Local energies of the spin-(½, 1, ½) XXZ trimerized chain with single-ion anisotropy

Each cell n ∈ ℤ has spins aₙ, bₙ and cₙ of lengths ½, 1 and ½ (ħ = 1), and

H = Σₙ [aˣₙbˣₙ + aʸₙbʸₙ + bˣₙcˣₙ + bʸₙcʸₙ + 0.5 (aᶻₙbᶻₙ + bᶻₙcᶻₙ) + 2 (cˣₙaˣₙ₊₁ + cʸₙaʸₙ₊₁) + cᶻₙaᶻₙ₊₁ + (bᶻₙ)²].

Bound the ground-state energy per cell, e, by Barta's inequality with Jastrow functions.

Bounds are rounded outwards (lower ones down, upper ones and ⟨H⟩ up). Gaps come from the printed bounds.

Turning a₁, c₁, b₂, a₃, c₃, b₄, … by π about z leaves no positive off-diagonal element. The ground state is then nonnegative, so for any ψ > 0, e is an average of the local energy Hψ/ψ per cell over configurations, and at least its minimum. For spins of length s and z component m, put ψ = φ Π √binomial(2s, s + m). A step from m to m ± 1 then contributes s ∓ m in place of a square root. A pattern lists the sites in the order a₁, b₁, c₁, a₂, … and repeats. In patterns, +, 0 and − are m = 1, 0 and −1.

For φ = 1 the local energy is 1.75 on ↑+↑, −1.25 on ↑+↓, −0.75 on ↑0↑, −2.25 on ↑0↓ and −2.75 on ↑−↑↓+↓, and a search of all patterns finds nothing lower than −2.75.

For φ = Πₙ u^((bᶻₙ)²), lowering aᶻₙ and raising bᶻₙ multiplies φ by u^(2bᶻₙ + 1); lowering bᶻₙ and raising cᶻₙ, by u^(−2bᶻₙ + 1); lowering cᶻₙ and raising aᶻₙ₊₁, by 1 (with the values before the move).

pattern | local energy | at u = 6/5
↑+↑ | 1.75 | 1.7500
↑+↓ | −0.25 − u⁻¹ | −1.0833
↑0↑ | 0.25 − u | −0.9500
↑0↓ | −1.25 − u | −2.4500
↑−↑↓+↓ | −0.75 − 2u⁻¹ | −2.4167

Each piece of the local energy depends on at most two consecutive spins, so a configuration is a path through overlapping words, and the lowest is a cycle. The table shows a few, including the lowest from a search of them all, the pattern ↑0↓, so e ≥ −2.45.

For φ = Πₙ u^(2 (aᶻₙbᶻₙ + bᶻₙcᶻₙ)) v^((bᶻₙ)²) w^(2 cᶻₙaᶻₙ₊₁), lowering aᶻₙ and raising bᶻₙ multiplies φ by u^(−2bᶻₙ + 2cᶻₙ − 1) v^(2bᶻₙ + 1) w^(−2cᶻₙ₋₁); lowering bᶻₙ and raising cᶻₙ, by u^(−2aᶻₙ + 2bᶻₙ − 1) v^(−2bᶻₙ + 1) w^(2aᶻₙ₊₁); lowering cᶻₙ and raising aᶻₙ₊₁, by u^(−2bᶻₙ + 2bᶻₙ₊₁).

pattern | local energy | at u = 15/16, v = 11/12, w = 5/7
↑+↑ | 1.75 | 1.7500
↑+↓ | −0.25 − v⁻¹w | −1.0292
↑0↑ | 0.25 − vw⁻¹ | −1.0333
↑0↓ | −1.25 − u⁻²vw | −1.9950
↑−↑ | 0.75 − 2u²v⁻¹w⁻¹ | −1.9347
↑−↑↓+↓ | 0.25 − 2u²v⁻¹w − u⁴ | −1.8922

With words of four spins, the search finds no cycle below the pattern ↑0↓, so e ≥ −1.9950.

A matrix-product state of bond dimension 32 gives e ≤ −1.685. Each row below optimizes one factor for every product of z components of its type and of even degree. Distances count places in the order above. The factors printed above were simplified, so a row of the same type can do better. A gap is the distance to −1.685 as a fraction of that bound's depth below the infinite-temperature energy of 2/3.

products | factors | e ≥ | gap | some lowest patterns | ⟨H⟩ in ψ | time
one site | 1 | −2.437 | 32% | ↑0↓, ↑−↑↓+↓ | −0.901 | 0.01 s
pairs, distance ≤ 1 | 4 | −1.983 | 13% | ↑0↓, ↓+↓, ↑−↑↓+↓ | −1.289 | 0.01 s
pairs, distance ≤ 2 | 7 | −1.797 | 4.8% | ↑0↓, ↑0↑↓0↓, ↑−↑↓+↓ | −1.537 | 0.02 s
pairs, distance ≤ 3 | 10 | −1.774 | 3.8% | ↑0↓, ↑−↑, ↓0↑ | −1.574 | 0.03 s
pairs, distance ≤ 4 | 13 | −1.770 | 3.6% | ↑0↓, ↑−↑, ↓+↓ | −1.556 | 0.2 s
pairs, distance ≤ 5 | 16 | −1.750 | 2.8% | ↑0↓, ↓0↑, ↑0↑↓0↓ | not computed | 0.8 s
degree ≤ 4, distance ≤ 2 | 10 | −1.797 | 4.8% | ↑0↓, ↓0↑, ↑0↑↓0↓ | −1.344 | 0.04 s
degree ≤ 4, distance ≤ 3 | 23 | −1.757 | 3.1% | ↑0↓, ↓0↑, ↑+↑↓−↓ | −1.502 | 0.2 s

So local energies and that state give −1.750 ≤ e ≤ −1.685. The lower bound comes from the optimized factors of the row “pairs, distance ≤ 5”, by a separate certificate that is not printed. For comparison, locally translation-invariant density matrices on eight spins give e ≥ −1.706 (2 s), a gap of 0.021, which is 3.1 times narrower than the 0.065 of local energies. Altogether, with those density matrices, −1.706 ≤ e ≤ −1.685.